Gap of an XYZ ferromagnet at its factorizing field on the honeycomb bilayer

Spins ½ sit on the honeycomb bilayer (each site has 3 in-plane bonds and 1 interlayer bond). H sums a term h over the bonds: P + 3Q on in-plane bonds and (1/2)P + (3/2)Q on interlayer bonds, where P projects on 3|↑↑⟩ − 5|↓↓⟩ and Q on the singlet. Bound the least nonzero level Δ in the limit of large tori.

All bounds are rounded outwards (lower ones down, upper ones up). The percentage width comes from the printed bounds.

In Pauli matrices, h = 1 − (33/34)XX′ − (9/17)YY′ − (1/2)ZZ′ − (2/17)(Z + Z′) on in-plane bonds and h = 1/2 − (33/68)XX′ − (9/34)YY′ − (1/4)ZZ′ − (1/17)(Z + Z′) on interlayer bonds. The two uniform products of |↑⟩ ± (√15/5)|↓⟩ have zero energy, and overlap by 1/4 per site.

Upper bounds. Call one ground state's spin 0 and the orthogonal spin 1. Then h on in-plane bonds gives 01 the energy 33/17 and 11 the energy 2/17, with amplitude −18/17 for 01 ↔ 10 and −√15/17 for 01 ↔ 11; h on interlayer bonds gives 01 the energy 33/34 and 11 the energy 1/17, with amplitude −9/17 for 01 ↔ 10 and −√15/34 for 01 ↔ 11. Waves of a few flips become orthogonal to both ground states on large tori. One flip spread evenly over all sites costs 3 × 15/17 + 1 × 15/34 = 105/34. The normalized uniform waves of one flip, two on in-plane bonds and two on interlayer bonds have the matrix [[105/34,−3√10/17,−√30/34], [−3√10/17,167/17,0], [−√30/34,0,199/17]], whose lowest level gives Δ ≤ 3.04. Bloch waves of all configurations within 1, 2 moves of one flip (12, 54 per cell, 0.05 s) give 3.04, 3.03, and 98.8% of the best one's weight is on single flips. Allowing up to 4 moves gains nothing in the first 3 digits.

Lower bounds come from H² ≥ γH. In H², products of disjoint bonds are ≥ 0, and adjacent ones obey {h,h′} ≥ −c(h + h′), with c set by the worse parity sector of three spins:
in-plane then in-plane, on ↓↑↑, ↑↓↑, ↑↑↓, ↓↓↓: h + h′ = [[60,−51,0,−15], [−51,102,−51,0], [0,−51,60,−15], [−15,0,−15,50]]/34, {h,h′} = [[459,−1530,1413,−570], [−1530,2601,−1530,765], [1413,−1530,459,−570], [−570,765,−570,625]]/578, c = 159/170
in-plane then interlayer, on ↓↑↑, ↑↓↑, ↑↑↓, ↓↓↓: h + h′ = [[111,−102,0,−15], [−102,153,−51,0], [0,−51,69,−30], [−15,0,−30,75]]/68, {h,h′} = [[459,−1530,1413,−570], [−1530,2601,−1530,765], [1413,−1530,459,−570], [−570,765,−570,625]]/1156, c = 0.6668 ≤ 0.667
Also h ≤ h² ≤ 3h on in-plane bonds and (1/2)h ≤ h² ≤ (3/2)h on interlayer bonds. So the weakest bonds, the in-plane ones, are left with γ = 1 − 4 × 159/170 − 2 × 0.667 ≈ −4.1, which proves nothing.

Knabe's argument squares the star of bonds at each site, which counts each adjacent pair once and each h² twice. The star of 4 has gap ≥ 0.824. Then the weakest bonds, the in-plane ones, are left with γ = 0.824 + 0.824 − 3 ≈ −1.4, which proves nothing.
The squares of bonds have gap ≥ 1.032 (a root of 578x³ − 6069x² + 14611x − 9252). Square each instead, correct the count of h², and pay c for the adjacent pairs left over. Then the weakest bonds, the in-plane ones, are left with γ = 1 × 1.032 − 4 × 159/170 ≈ −2.7, which proves nothing.

A semidefinite program instead splits H² − γH, sharing out its nearby products and each P and Q among clusters so that every cluster's operator is ≥ 0:
clusters added | shapes so far | unknown weights | Δ ≥ | seconds
three connected sites | 2 | 6 | fails (≈ −2.4) | 0.02
a site with its neighbours and all their mutual bonds | 3 | 12 | 0.569 | 0.04
loops of 4 and 6 sites | 5 | 24 | 1.86 | 0.09
all connected sets of 4 | 11 | 60 | 1.90 | 0.2
all connected sets of 5 | 25 | 236 | 2.37 | 0.5
two loops with a common bond, up to 7 sites | 26 | 250 | 2.54 | 0.5
Without the products of disjoint bonds, the last row would give 0.598.

So 2.54 ≤ Δ ≤ 3.03, a width of 16% of the upper bound.